The best order of 7 unequal ions in a linear harmonic trap

7 classical particles move on the x axis: 5 of kind A (charge q = 1, trap energy 1.5x²), 1 of kind B (charge q = 2, trap energy 1.5x²) and 1 of kind C (charge q = 4, trap energy 2x²). A pair at distance r adds qq′/r. Find the order in the ground state, and enclose its energy E₀.

Bounds, including the cost of other orders, are rounded outwards (lower ones down, upper ones up), and the closest rival's energy down and its slack up. Percentages come from the printed bounds.

Clusters first. Write each trap energy as kx²/2. The k total 22, so Lagrange's identity bounds the trap energy below by Σ_pairs kk′r²/44, and each pair can be minimized alone.
pair | number | energy | best r | minimum
AA | 10 | (9/44)r² + 1/r | 1.347 | 1.1135
AB | 5 | (9/44)r² + 2/r | 1.697 | 1.7676
AC | 5 | (3/11)r² + 4/r | 1.943 | 3.0883
BC | 1 | (3/11)r² + 8/r | 2.448 | 4.9023
So E₀ ≥ 40.31. The sum of a triple's three such pair energies has the minimum (certified as below) AAA 3.727 (×10), AAB 5.039 (×10), AAC 7.776 (×10), BAC 10.134 (×5). Each pair lies in 5 triples, and dividing the total by 5 gives E₀ ≥ 43.21. The 35 clusters of 4, divided by 10, give 45.36. The 21 clusters of 5, divided by 10, give 47.05.

In a fixed order each pair energy is convex in x′ − x, so it lies above its tangent at trial positions, a constant force qq′/r². The particles then decouple. With G the net force on one from the others, minimizing kx²/2 − Gx gives E ≥ E_trial − Σ (kx − G)²/(2k) for that whole order. Take BAAAAAC at −1.93, −1.1, −0.59, −0.12, 0.34, 0.85, 1.92. For each later particle, a row gives the distance, the pair energy and the force on that particle.
B₁ | 0.83, 2.4096, 2.903 | 1.34, 1.4925, 1.114 | 1.81, 1.105, 0.61 | 2.27, 0.8811, 0.388 | 2.78, 0.7194, 0.259 | 3.85, 2.0779, 0.54
A₂ | 0.51, 1.9608, 3.845 | 0.98, 1.0204, 1.041 | 1.44, 0.6944, 0.482 | 1.95, 0.5128, 0.263 | 3.02, 1.3245, 0.439
A₃ | 0.47, 2.1277, 4.527 | 0.93, 1.0753, 1.156 | 1.44, 0.6944, 0.482 | 2.51, 1.5936, 0.635
A₄ | 0.46, 2.1739, 4.726 | 0.97, 1.0309, 1.063 | 2.04, 1.9608, 0.961
A₅ | 0.51, 1.9608, 3.845 | 1.58, 2.5316, 1.602
A₆ | 1.07, 3.7383, 3.494
particle | G | kx | slack
B₁ | −5.814 | −5.79 | 9.60×10⁻⁵
A₂ | −3.167 | −3.3 | 0.00295
A₃ | −1.841 | −1.77 | 0.000840
A₄ | −0.572 | −0.36 | 0.00749
A₅ | 1.305 | 1.02 | 0.0135
A₆ | 2.418 | 2.55 | 0.00290
C₇ | 7.671 | 7.68 | 1.01×10⁻⁵
The rows' pair energies sum to 8.6855 + 5.5129 + 5.491 + 5.1656 + 4.4924 + 3.7383, and the trap adds 16.5761. The minimum for BAAAAAC is therefore in [49.634, 49.662].

trial for BAAAAAC | lower | upper | gap/E₀
equal spacing 0.6 from −1.9, matched to the equilibrium | 14 | 53 | 79%
equilibrium rounded to 0.1 | 47.8 | 49.8 | 4.0%
equilibrium rounded to 0.01 | 49.634 | 49.662 | 0.056%
equilibrium rounded to 0.001 | 49.66027 | 49.66052 | 0.00050%
Measured from the final upper bound, the cluster bounds leave 19%, 13%, 8.7% and 5.3%.

The closest rival, ABAAAAC, taken at −1.92, −1.24, −0.57, −0.1, 0.37, 0.87, 1.94, has the unbalanced forces −0.003, 0.039, −0.062, 0.117, −0.112, 0.019, 0.012, so it can't go below its energy less its slack, 51.599 − 0.006 = 51.593. Certifying all 21 orders (up to reflection) at their equilibria, in interval arithmetic, took 0.03 s. The table has the lowest 14 and the highest two.
rank | order | spacings | E, at least
1 | BAAAAAC | 0.83, 0.50, 0.47, 0.47, 0.50, 1.07 | 49.66049
2 | ABAAAAC | 0.68, 0.67, 0.47, 0.47, 0.50, 1.07 | 51.59
3 | AAAAABC | 0.57, 0.49, 0.46, 0.46, 0.65, 1.22 | 52.62
4 | AABAAAC | 0.56, 0.61, 0.61, 0.47, 0.50, 1.07 | 52.65
5 | AAAABAC | 0.56, 0.49, 0.46, 0.60, 0.63, 1.07 | 53.12
6 | AAABAAC | 0.56, 0.49, 0.58, 0.60, 0.50, 1.07 | 53.13
7 | ACAAAAB | 0.87, 0.88, 0.48, 0.47, 0.50, 0.83 | 53.37
8 | AAAAACB | 0.57, 0.49, 0.46, 0.47, 0.87, 1.20 | 54.15
9 | AACAAAB | 0.57, 0.79, 0.81, 0.48, 0.50, 0.83 | 55.35
10 | ABAAACA | 0.68, 0.67, 0.47, 0.48, 0.88, 0.87 | 55.37
11 | AAAACAB | 0.56, 0.49, 0.47, 0.80, 0.82, 0.85 | 55.70
12 | AAACAAB | 0.56, 0.49, 0.78, 0.79, 0.51, 0.83 | 56.08
13 | AABAACA | 0.56, 0.60, 0.61, 0.48, 0.88, 0.86 | 56.49
14 | AAABACA | 0.56, 0.48, 0.58, 0.62, 0.89, 0.86 | 57.05
20 | AAABCAA | 0.55, 0.48, 0.58, 0.98, 0.78, 0.56 | 59.33
21 | AAACBAA | 0.56, 0.49, 0.77, 0.97, 0.59, 0.55 | 59.60
The first equilibrium's energy is at most 49.66050. So 49.66049 ≤ E₀ ≤ 49.66050, and the ground state is BAAAAAC. Any inequivalent order costs at least 1.9 more, about 3.8% of E₀.